Two-electron density-matrix bounds for methylenephosphorane (H₃PCH₂), (10e, 10o)

The model geometry is Cs, with these bond lengths in Å: C–P 1.67; P–H1, P–H2 1.41; P–H3 1.45; C–H4, C–H5 1.09. Angles: H3–P–C 130°, H1–P–C 113°, H4–C–P 118°. Dihedrals: H3–P–C–H4 76°, H1–P–C–H4 −45°, H2–P–C–H4 −163°. H is the Coulomb Hamiltonian of 10 electrons in the 10 natural orbitals of a ¹A′ CASSCF/def2-SVP solution, with 8 inner orbitals (7 a′, 1 a″) kept full. This finite model is defined by its integrals in double precision, and its lower bounds say nothing about the continuum.

Orbitals (Cs labels; main atomic weights):
1 (a′): σ(P–H); P 3s 27%, H1/H2 1s 23%, P 3p 19%
2 (a′): σ(C–H); H4/H5 1s 37%, C 2p 24%, C 2s 18%
3 (a″): mixed; C 2p 45%, H4/H5 1s 32%
4 (a″): σ(P–H1, P–H2); H1/H2 1s 46%, P 3p 31%
5 (a′): σ(P–H3); H3 1s 41%, P 3p 27%
6 (a′): σ*(P–H); P 3s 29%, H1/H2 1s 28%, H3 1s 26%
7 (a″): σ*(P–H1, P–H2); H1/H2 1s 37%, P 3p 35%
8 (a′): σ*(C–H); H4/H5 1s 50%, C 2s 30%
9 (a′): mixed; P 3p 39%, H1/H2 1s 20%, H3 1s 16%, non-valence 13%
10 (a″): σ*(C–H); H4/H5 1s 39%, C 2p 36%

The determinant Φ with occupations |2222200000⟩ lies at −381.2818 hartree. E is H's lowest singlet eigenvalue, in millihartree (mEh) from there, and −E will be called the correlation energy. How closely does each positivity condition bound E, and what does it forbid?

Energy bounds are rounded outwards (lower ones down, upper ones up). The gaps and percentages that follow come from the printed numbers, and are rounded down where marked ≥.

⟨H⟩ is linear in the one- and two-electron density matrices (the moments), so its minimum under conditions that every state obeys is a lower bound, here certified in interval arithmetic. The minimizing moments are called the optimum. With annihilators a, occupations n = a†a and their total N, ⟨B†B⟩ ≥ 0 for any linear combination B of monomials aa (D), a†a† (Q) or a†a (G). For aaa (T1) or a†aa (T2), the three-electron terms cancel in ⟨B†B + BB†⟩ ≥ 0. The moments are spin-invariant, and obey the sum rules ⟨X(N − 10)⟩ = ⟨XS_z⟩ = 0 for X = 1 or a†a. So the 10 electrons form 15 singlet and 30 triplet pairs, as do the 10 holes. The 1,358 distinct moments fill blocks of these sizes.
operators | A′ | A″
D, Q, spin 0 | 31 | 24
D, Q, spin 1 | 21 | 24
G, spin 0 | 52 | 48
G, spin 1 | 52 | 48
T1, spin 1/2 | 166 | 164
T1, spin 3/2 | 56 | 64
T2, spin 1/2 | 504 | 496
T2, spin 3/2 | 222 | 228

H couples Φ by V = 114 mEh to a function with occupations |2112200101⟩ that lies Δ = 2212 above it, so those two alone reach about Δ/2 − √(V² + Δ²/4) = −5.9. Full CI (9,772 ¹A′ functions) gives a state Ψ with the leading weights |2222200000⟩ 0.953, |2112200101⟩ 0.0034, |2222020000⟩ 0.0034, |1222110010⟩ 0.0031, |2022200200⟩ 0.0022, |2222000020⟩ 0.0020 and occupations 1.985, 1.984, 1.982, 1.978, 1.975, 0.026, 0.019, 0.018, 0.017, 0.016. Ψ proves E ≤ −78.1239 and is numerically exact, so a lower bound's gap to that is its own slack. Among cheaper upper bounds, CISD (183 functions) gives −75.2, CISDT (1,035 functions) gives −75.3 and CISDTQ (3,333 functions) gives −78.079.

In the ladder, Pauli caps each spin orbital at one electron. An eigenvalue is the least value of a condition's mean square over B with coefficients of norm 1, and the last column has those below −10⁻⁵ of the next two conditions, at each optimum.
conditions | E ≥ | gap | gap over −E | seconds | eigenvalues
D | −6129 | 6050.8761 | 7745% | 1.7 | Q −3.9, G −20
D+Pauli | −4107 | 4028.8761 | 5157% | 1.5 | Q −1.0, G −7.1
DQ | −498 | 419.8761 | 537% | 1.5 | G −3.0, T1 −0.50
DG | −86.03 | 7.9061 | 10% | 1.8 | Q −0.021, T1 −0.022
DQG | −84.04 | 5.9161 | 7.6% | 1.9 | T1 −0.0059, T2 −0.014
DQG+T1 | −79.200 | 1.0761 | 1.4% | 5.6 | T2 −0.0028
DQG+T2 | −78.1695 | 0.0456 | 0.058% | 39 | –
DQG+T1+T2 | −78.1688 | 0.0449 | 0.057% | 46 | –

D alone lets orbital 1 [σ(P–H)] hold 4.89 electrons, and Pauli closes 33% of the D gap.

The D+Pauli optimum violates Q, for example on orbitals 1 [σ(P–H)] and 4 [σ(P–H1, P–H2)]. Take B₁ = a†₁↑a†₁↓ and B₂ = a†₄↑a†₄↓.
rounded mean of | Ψ | D+Pauli
B₁†B₁ = (1−n₁↑)(1−n₁↓) = 1 − n₁↑ − n₁↓ + n₁↑n₁↓ | 0.002 | 0.150
B₂†B₂ = (1−n₄↑)(1−n₄↓) = 1 − n₄↑ − n₄↓ + n₄↑n₄↓ | 0.005 | −0.242
B₁†B₂ = a₁↓a₁↑a†₄↑a†₄↓ = a†₄↑a†₄↓a₁↓a₁↑ | 0.002 | −0.919
The last column's −0.242 for B₂ is already impossible, and the cross term makes it worse. For B = B₁ + B₂, ⟨B†B⟩ = 0.150 − 0.242 − 2×0.919 = −1.930, against 0.011 in Ψ. In all, Q closes 90% of the D+Pauli gap. Imposing this 2×2 block alone gives E ≥ −4075, or 0.9% of the gain from Q. All of Q on these 2 orbitals gives E ≥ −4058, or 1.4% of that gain.

The DQ optimum violates G, for example on orbitals 1 [σ(P–H)], 3 [mixed], 6 [σ*(P–H)] and 10 [σ*(C–H)]. Take B₁ = a†₃↑a₁↓ and B₂ = a†₁₀↑a₆↓.
rounded mean of | Ψ | DQ
B₁†B₁ = n₁↓(1−n₃↑) = n₁↓ − n₁↓n₃↑ | 0.008 | 0.281
B₂†B₂ = n₆↓(1−n₁₀↑) = n₆↓ − n₆↓n₁₀↑ | 0.012 | 0.083
B₁†B₂ = a†₁↓a₃↑a†₁₀↑a₆↓ = a†₁↓a†₁₀↑a₆↓a₃↑ | 0.000 | 0.453
In the last column the cross term's size exceeds the Cauchy–Schwarz limit √(0.281×0.083) = 0.153. For B = B₁ − B₂, ⟨B†B⟩ = 0.281 + 0.083 − 2×0.453 = −0.542, against 0.020 in Ψ. In all, G closes 99% of the DQ gap. Imposing this 2×2 block alone gains next to nothing. All of G on these 4 orbitals gives E ≥ −496, or 0.5% of the gain from G.

The DG optimum violates Q, for example on orbitals 4 [σ(P–H1, P–H2)], 5 [σ(P–H3)] and 7 [σ*(P–H1, P–H2)]. Take B₁ = a†₇↑a†₇↓, B₂ = a†₅↑a†₅↓ and B₃ = a†₄↑a†₄↓.
rounded mean of | Ψ | DG
B₁†B₁ = (1−n₇↑)(1−n₇↓) = 1 − n₇↑ − n₇↓ + n₇↑n₇↓ | 0.9844 | 0.9866
B₂†B₂ = (1−n₅↑)(1−n₅↓) = 1 − n₅↑ − n₅↓ + n₅↑n₅↓ | 0.0073 | 0.0063
B₃†B₃ = (1−n₄↑)(1−n₄↓) = 1 − n₄↑ − n₄↓ + n₄↑n₄↓ | 0.0048 | 0.0054
B₁†B₂ = a₇↓a₇↑a†₅↑a†₅↓ = a†₅↑a†₅↓a₇↓a₇↑ | −0.0156 | −0.0264
B₁†B₃ = a₇↓a₇↑a†₄↑a†₄↓ = a†₄↑a†₄↓a₇↓a₇↑ | −0.0430 | −0.0575
B₂†B₃ = a₅↓a₅↑a†₄↑a†₄↓ = a†₄↑a†₄↓a₅↓a₅↑ | 0.0023 | −0.0048
For B = B₁ + 7B₂ + 9B₃, the last column gives ⟨B†B⟩ = 0.9866 + 49×0.0063 + 81×0.0054 − 14×0.0264 − 18×0.0575 − 126×0.0048 = −0.2767, against 1.0283 in Ψ. In all, Q closes 25% of the DG gap. Imposing this 3×3 block alone gains next to nothing. All of Q on these 3 orbitals gains next to nothing.

The DQG optimum violates T1, for example on orbitals 1 [σ(P–H)], 9 [mixed] and 10 [σ*(C–H)]. For B = a₁₀↑a₉↑a₁↓ (braces are anticommutators), {B†, B} = n₁↓n₉↑n₁₀↑ + (1−n₁↓)(1−n₉↑)(1−n₁₀↑) = 1 − n₁↓ − n₉↑ − n₁₀↑ + n₁↓n₉↑ + n₁↓n₁₀↑ + n₉↑n₁₀↑ has the mean 0.0049 in Ψ, but −0.0017 in that optimum. In all, T1 closes 82% of the DQG gap. Imposing this inequality alone gains next to nothing. All of T1 on these 3 orbitals gives E ≥ −84.02, or 0.4% of the gain from T1.

The DQG optimum violates T2, for example on orbitals 4 [σ(P–H1, P–H2)], 5 [σ(P–H3)], 7 [σ*(P–H1, P–H2)], 8 [σ*(C–H)] and 9 [mixed]. Take B₁ = a†₅↓a₈↓a₇↑ and B₂ = a†₉↓a₈↓a₄↑.
rounded mean of | Ψ | DQG
{B₁†, B₁} = (1−n₅↓)n₇↑n₈↓ + n₅↓(1−n₇↑)(1−n₈↓) = n₅↓ − n₅↓n₇↑ − n₅↓n₈↓ + n₇↑n₈↓ | 0.9718 | 0.9803
{B₂†, B₂} = n₄↑n₈↓(1−n₉↓) + (1−n₄↑)(1−n₈↓)n₉↓ | 0.0096 | −0.0001
{B₁†, B₂} = −[n₈↓ + (1−n₈↓)]a†₇↑a†₉↓a₅↓a₄↑ = −a†₇↑a†₉↓a₅↓a₄↑ | 0.0198 | 0.0264
The last column's −0.0001 for B₂ is already impossible, and the cross term makes it worse. For B = B₁ − 22B₂, ⟨B†B + BB†⟩ = 0.9803 − 484×0.0001 − 44×0.0264 = −0.2297, against 4.7470 in Ψ. In all, T2 closes 99.2% of the DQG gap. Imposing this 2×2 block alone gains next to nothing. All of T2 on these 5 orbitals gives E ≥ −84.02, or 0.3% of the gain from T2.

T2 closes 96% of the DQG+T1 gap. Its eigenvalue −0.0028 at that optimum belongs to B = 0.26 n₁₀↑a₃↑ + 0.23 a†₈↑a₁₀↑a₂↑ + 0.20 n₁₀↓a₃↑ + 0.20 n₈↓a₃↑ + 0.17 a†₈↓a₁₀↓a₂↑ + …

The optima's moments, here and above, are uncertified. In this selection, n with no arrow counts both spins, and S is an orbital's spin.
rounded mean of | Ψ | DQG+T1+T2 | DQG+T1 | DQG | DQ
n₁ | 1.985 | 1.985 | 1.985 | 1.982 | 1.396
n₂ | 1.984 | 1.983 | 1.983 | 1.982 | 1.096
n₃ | 1.982 | 1.982 | 1.982 | 1.981 | 1.106
n₄ | 1.978 | 1.978 | 1.977 | 1.977 | 1.377
n₅ | 1.975 | 1.975 | 1.975 | 1.975 | 1.473
n₆ | 0.026 | 0.026 | 0.026 | 0.025 | 0.522
n₇ | 0.019 | 0.019 | 0.020 | 0.022 | 0.627
n₈ | 0.018 | 0.018 | 0.018 | 0.019 | 0.988
n₉ | 0.017 | 0.017 | 0.017 | 0.020 | 0.524
n₁₀ | 0.016 | 0.016 | 0.016 | 0.018 | 0.890
a†₆↑a†₆↓a₅↓a₅↑ | −0.058 | −0.058 | −0.060 | −0.062 | −0.039
a†₈↑a†₈↓a₂↓a₂↑ | −0.048 | −0.048 | −0.049 | −0.056 | −0.021
a†₉↑a†₉↓a₅↓a₅↑ | −0.045 | −0.045 | −0.045 | −0.044 | −0.065
S₆·S₉ | −0.005 | −0.005 | −0.005 | −0.004 | 0.017

So −78.1688 ≤ E ≤ −78.1239. CISD provably holds at least 75.2/84.04 ≥ 89.4% of the correlation energy by DQG, and 75.2/78.1688 ≥ 96.2% by DQG+T1+T2.